Ground-state bootstrap of two coupled Kerr oscillators with three-photon driving

Bosonic modes a and b have, with no cut-off on the number of quanta,
  H = a†²a² + 2a†a − 0.5(a†³ + a³) + b†²b² + 2b†b − 0.5(b†³ + b³) − 0.5(a†b†a + a†ab) − 2(a†b + b†a).
Bound its lowest eigenvalue E₀ on both sides.

Bounds, including derived ones, are rounded outwards (lower ones down, upper ones up). Widths and growth factors come from the printed numbers.

Means are taken in a ground state, averaged over complex conjugation, so they are real. The equations of motion are
  [a, H] = 2a†a² − 1.5a†² − 0.5b†a − 0.5ab + 2a − 2b
  [b, H] = 2b†b² − 0.5a†a − 1.5b†² − 2a + 2b
Stationarity, ⟨[O, H]⟩ = 0, gives
  O = a: 2⟨a†a²⟩ − 1.5⟨a²⟩ − 0.5⟨ab⟩ − 0.5⟨b†a⟩ + 2⟨a⟩ − 2⟨b⟩ = 0
  O = b: 2⟨b†b²⟩ − 0.5⟨a†a⟩ − 1.5⟨b²⟩ − 2⟨a⟩ + 2⟨b⟩ = 0
  O = a²: 4⟨a†a³⟩ − 3⟨a†a²⟩ − ⟨a²b⟩ − ⟨b†a²⟩ + 6⟨a²⟩ − 4⟨ab⟩ − 3⟨a⟩ = 0
  O = a†b: −2⟨a†b†a²⟩ + 2⟨b†²ab⟩ − 0.5⟨a†a²⟩ + 1.5⟨a²b⟩ − 1.5⟨ab²⟩ + 0.5⟨b†ab⟩ + 0.5⟨b†²a⟩ − 2⟨a†a⟩ + 2⟨b†b⟩ = 0
  O = ab: 2⟨a†a²b⟩ + 2⟨b†ab²⟩ − 0.5⟨a†a²⟩ − 1.5⟨b†a²⟩ − 0.5⟨ab²⟩ − 0.5⟨b†ab⟩ − 1.5⟨b†²a⟩ − 2⟨a²⟩ + 4⟨ab⟩ − 2⟨b²⟩ − 0.5⟨a⟩ = 0
No operator lowers the ground energy, so ⟨O†[H, O]⟩ ≥ 0:
  O = a: −2⟨a†²a²⟩ + 1.5⟨a³⟩ + ⟨a†ab⟩ − 2⟨a†a⟩ + 2⟨b†a⟩ ≥ 0
  O = a†: 2⟨a†²a²⟩ − 1.5⟨a³⟩ − ⟨a†ab⟩ + 6⟨a†a⟩ − 2⟨b†a⟩ − ⟨b⟩ + 2 ≥ 0
  O = b: −2⟨b†²b²⟩ + 0.5⟨a†ab⟩ + 1.5⟨b³⟩ + 2⟨b†a⟩ − 2⟨b†b⟩ ≥ 0
  O = b†: 2⟨b†²b²⟩ − 0.5⟨a†ab⟩ − 1.5⟨b³⟩ − 2⟨b†a⟩ + 6⟨b†b⟩ + 2 ≥ 0
  O = a†a: 4.5⟨a³⟩ + 2⟨b†a⟩ ≥ 0
  O = a†b: 2⟨a†²b†a²b⟩ − 2⟨a†b†²ab²⟩ + 0.5⟨a†²a²b⟩ − 1.5⟨b†a³b⟩ + 1.5⟨a†ab³⟩ − ⟨a†b†ab²⟩ + 2⟨a†b†a²⟩ + 4⟨a†b†ab⟩ − 2⟨b†²ab⟩ − 2⟨b†²b²⟩ + ⟨a†ab⟩ + 1.5⟨b³⟩ − ⟨b†b²⟩ + 2⟨b†a⟩ ≥ 0

By themselves, squares O†O with O above degree 2 add nothing, since their leading terms can't cancel. They count in the rows that impose both ⟨O†O⟩ ≥ 0 and ⟨O†[H, O]⟩ ≥ 0. The table has the least and greatest ⟨H⟩ that the constraints allow, for all O up to a degree, from exactly checked semidefinite duals. The width between them is relative to 0.230, the best upper bound's gain over the best coherent state, whose energy is about −1.091.

constraints | free moments | lower | upper | width | seconds
squares only | 37 | −1.410 | none | — | 0.03
both, degree 2 | 59 | −1.410 | −0.167 | 5.4 | 0.1
both, degree 3 | 136 | −1.3269 | −0.394 | 4.1 | 2
both, degree 4 | 248 | −1.3211353 | −1.278 | 0.19 | 28

A trial state with 30 oscillator states a mode gives E₀ ≤ −1.3211302. With constraints left out at degree 3, each bound's distance from the opposite end of the best interval, [−1.3211353, −1.3211302], grows by the factor in brackets:

restriction | lower | upper
O above degree 2 only annihilates | −1.364 (×7.4) | −0.318 (×1.1)
O above degree 2 has at most one creation operator | −1.341 (×3.4) | −0.334 (×1.1)
no O above degree 2 mixes modes | −1.358 (×6.4) | −0.272 (×1.1)
⟨O†[H, O]⟩ ≥ 0 only to degree 2, stationarity kept | −1.332 (×1.9) | −0.354 (×1.0)
⟨O†O⟩ only to degree 2 | −1.410 (×15) | −0.234 (×1.2)

With ⟨H⟩ at most the trial state's energy, the constraints bound other means, beside uncertified values.

mean of | certified at degree 3 | an optimum with squares only
a†a | [1.278, 1.319] | 1.38
b†b | [1.120, 1.156] | 1.24
a†²a² | [1.71, 1.82] | 1.64
a† + a | [2.09, 2.24] | 1.72
a†² + a² | [2.39, 2.58] | 1.91
a†b + b†a | [2.361, 2.439] | 2.56
a†b† + ab | [2.28, 2.47] | 1.81
a†b†ab | [1.52, 1.64] | 1.58

The best coherent state, rounded to a = 1.2 and b = 1.1, gives E₀ ≤ −1.085. The ratio ⟨a†²a²⟩/⟨a†a⟩² is in [0.98, 1.12], which doesn't decide between bunching and antibunching.